Ising model on the star lattice, with J₁, J₂, J₃, W and h

The infinite star lattice has sites (0,−5), (−5,0), (5,0), (3,1), (1,3), (0,5), repeated with periods (4,4) and (−4,8), with metric R² = x² + xy + y². Each site has a spin σ = ±1, and H = Σ J σᵢσⱼ + Σ W σᵢσⱼσₖ − Σ h σᵢ, counting each pair once, with couplings labelled by symmetry class. W acts on every image of the equilateral triangle (4,−1), (5,0), (3,1) (1/3 per site).

class | R² | example | pairs per site
1 | 3 | (5,0) to (3,1) | 1
2 | 4 | (3,1) to (1,3) | 1/2
3 | 13 | (5,0) to (1,3) | 2

Bound the ground-state energy per site, E₀, for (J₁, J₂, J₃, W, h) = (3, 2, 1, −1, 9), (3, 3, 1, −1, 6) and (10, 7, 2, −4, 1).

With spatial averages M = ⟨σ⟩, C = ⟨σᵢσⱼ⟩ and T = ⟨σᵢσⱼσₖ⟩, the energy per site is E = J₁C₁ + (1/2)J₂C₂ + 2J₃C₃ + (1/3)WT − hM. An inequality that holds in every state of a small cluster can be averaged over all the cluster's symmetry images. That makes it a linear constraint on these moments in any configuration, periodic or not. Below, a, b, c, … are the values on a cluster's sites, in order, and brackets give the classes of their pairs. Each step adds a constraint that the last optimum violates, and minimizes E again. The steps were picked from a wider search, with the final certificate known.

For (3, 2, 1, −1, 9), E = −9M + 3C₁ + C₂ + 2C₃ − (1/3)T. Term by term, E ≥ −46/3 at the moments (M, C₁, C₂, C₃, T) = (1, −1, −1, −1, 1).
On the pair a (5,0), b (3,1) [in class 1], L₁ = ⟨(1−a)(1−b)⟩ = 1 − 2M + C₁ ≥ 0. It was −2 at the last optimum; now linear programming gives E ≥ −28/3 at (1, 1, −1, −1, 1).
On (5,0), (1,3) [in class 3], L₂ = ⟨(1−a)(1−b)⟩ = 1 − 2M + C₃ ≥ 0. It was −2; now E ≥ −19/3 at (0, −1, −1, −1, 1).
On the triangle a (5,0), b (3,1), c (1,3) [ab in class 1; bc in 2; ac in 3], ⟨(a+b+c)²⟩ = 3 + 2C₁ + 2C₂ + 2C₃ ≥ 1, as the sum is odd, so L₃ = 1 + C₁ + C₂ + C₃ ≥ 0. It was −2; now E ≥ −35/6 at (1/2, 0, −1, 0, 1).
On (3,1), (1,3) [in class 2], L₄ = ⟨(1−a)(1−b)⟩ = 1 − 2M + C₂ ≥ 0. It was −1; now E ≥ −16/3 at (1/3, −1/3, −1/3, −1/3, 1).
On (4,−1), (5,0), (3,1) [all pairs in class 1; abc in T], L₅ = ⟨(1−a)(1−b)(1−c)⟩ = 1 − 3M + 3C₁ − T ≥ 0. It was −2; now E ≥ −14/3 at (1/3, −1/3, −1/3, −1/3, −1).
On a (4,−1), b (5,0), c (3,1), d (1,3) [ab, ac, bc in 1; cd in 2; ad, bd in 3], ⟨(a+b+c+d−1)²⟩ = 5 − 8M + 6C₁ + 2C₂ + 4C₃ ≥ 1, so L₆ = 2 − 4M + 3C₁ + C₂ + 2C₃ ≥ 0. It was −4/3; now E ≥ −13/3 at (1/2, 0, 0, 0, −1/2).
The certificate is E + 13/3 = (5/4)L₁ + (3/2)L₂ + (3/4)L₄ + (1/3)L₅ + (1/4)L₆, in which no term is negative. From above, a search of periodic cells suggests σ = −1 only at (−1,−3), (4,−3), (7,0), (−4,3), (1,3), (1,8), with periods (8,8), (−8,16) (24-site cell). Per cell 12 of 24, 6 of 12 and 24 of 48 pairs are antiparallel, which matches the optimum, so E₀ = −13/3.
Relative to the ordering energy (a uniformly random configuration’s energy minus this one’s), 13/3, the gap went 254%, 115%, 46%, 35%, 23%, 7.7%, 0, and dropping one constraint reopens it to 7.7% (L₁), 69% (L₂), 23% (L₄), 12% (L₅) or 7.7% (L₆). For general couplings the multipliers are (2J₁ − 3J₂ − 12J₃ + 5W + 3h)/8 on L₁, (4J₃ + h − 2J₁ − J₂ − W)/4 on L₂, (3J₂ + h − 2J₁ − 4J₃ − W)/8 on L₄, −W/3 on L₅ and (2J₁ + J₂ + 4J₃ + W − h)/8 on L₆. Varying h alone, the proof holds for 17/3 ≤ h ≤ 11. Above 11 the structure is beaten by σ = +1 everywhere, with moments (1, 1, 1, 1, 1).

For (3, 3, 1, −1, 6), E = −6M + 3C₁ + (3/2)C₂ + 2C₃ − (1/3)T. With L₁ to L₆, E ≥ −91/30 at (1/5, 1/5, −3/5, −3/5, 1).
The certificate is E + 91/30 = (3/5)L₂ + (1/5)L₃ + (7/10)L₄ + (1/3)L₅ + (3/5)L₆. Take σ = −1 only at (−3,−8), (0,−5), (5,−5), (−1,−3), (4,−3), (−8,−1), (9,−1), (−7,0), (7,0), (15,1), (−4,3), (1,3), (9,4), (−5,5), (0,5), (3,8), (4,9), (7,12), with periods (−8,16), (20,8) (48-site cell). Per cell 20 of 48, 18 of 24 and 72 of 96 pairs are antiparallel, and the moments are (1/4, 1/6, −1/2, −1/2, 3/4), so −91/30 ≤ E₀ ≤ −3. The gap, (1/5)·(1/6) = 1/30, comes from L₃ = 1/6. The search did not close it.
Relative to the ordering energy, 3, the gap is 1.1%, and dropping one constraint widens it to 28% (L₂), 28% (L₄), 11% (L₅) or 28% (L₆). Dropping just L₃ costs nothing. The simpler choice of σ = −1 only where 7x + 2y ≡ 1, 8, 10, 16, 17 mod 18 (18-site cell) has moments (2/9, 1/9, −5/9, −4/9, 2/3), so the certificate's nonzero terms are L₂ = 1/9 and L₃ = 1/9, and it lies (3/5)·(1/9) + (1/5)·(1/9) = 4/45 above the lower bound.

For (10, 7, 2, −4, 1), E = −M + 10C₁ + (7/2)C₂ + 4C₃ − (4/3)T. With L₁ to L₆, E ≥ −65/6 at (−1, −1, 1, −1, 1).
On (4,−1), (5,0), (3,1) [all pairs in class 1], (a+b+c)² ≥ 1 gives L₇ = 1 + 3C₁ ≥ 0. It was −2; now E ≥ −43/6 at (−1/3, −1/3, 1/3, −1, 1).
On (4,−1), (5,0), (1,3) [ab in 1; ac, bc in 3], (a+b+c)² ≥ 1 gives L₈ = 1 + C₁ + 2C₃ ≥ 0. It was −4/3; now E ≥ −41/6 at (−1/3, −1/3, −1/3, −1/3, 1).
On the sites of L₆, ⟨(a+b+c+d+1)²⟩ = 5 + 8M + 6C₁ + 2C₂ + 4C₃ ≥ 1, so L₉ = 2 + 4M + 3C₁ + C₂ + 2C₃ ≥ 0. It was −4/3; now E ≥ −6 at (−1/6, −1/3, −1, 1/3, 1/2).
On the sites of L₄, L₁₀ = ⟨(1+a)(1+b)⟩ = 1 + 2M + C₂ ≥ 0. It was −1/3; now E ≥ −107/18 at (−1/9, −1/3, −7/9, 1/9, 1/3).
The certificate is E + 107/18 = (8/3)L₃ + (4/3)L₅ + (4/9)L₇ + (2/3)L₉ + (1/6)L₁₀. Take σ = +1 only at (1,−4), (−1,−3), (4,−3), (5,0), (−4,1), (1,3), (−1,4), (7,5), with periods (12,0), (0,12) (18-site cell). Per cell 12 of 18, 8 of 9 and 16 of 36 pairs are antiparallel, which matches the optimum, so E₀ = −107/18.
Relative to the ordering energy, 107/18, the gap went 82%, 21%, 15%, 0.93%, 0, and dropping one constraint reopens it to 15% (L₃), 21% (L₅), 8.5% (L₇), 15% (L₉) or 0.93% (L₁₀). As M = −1/9 − (1/3)L₃ − (1/18)L₇ + (1/6)L₉ + (1/6)L₁₀, any configuration within ε of E₀ has −1/9 − (1/8)ε ≤ M ≤ −1/9 + ε.

The searches whose results were kept took 0.5 s.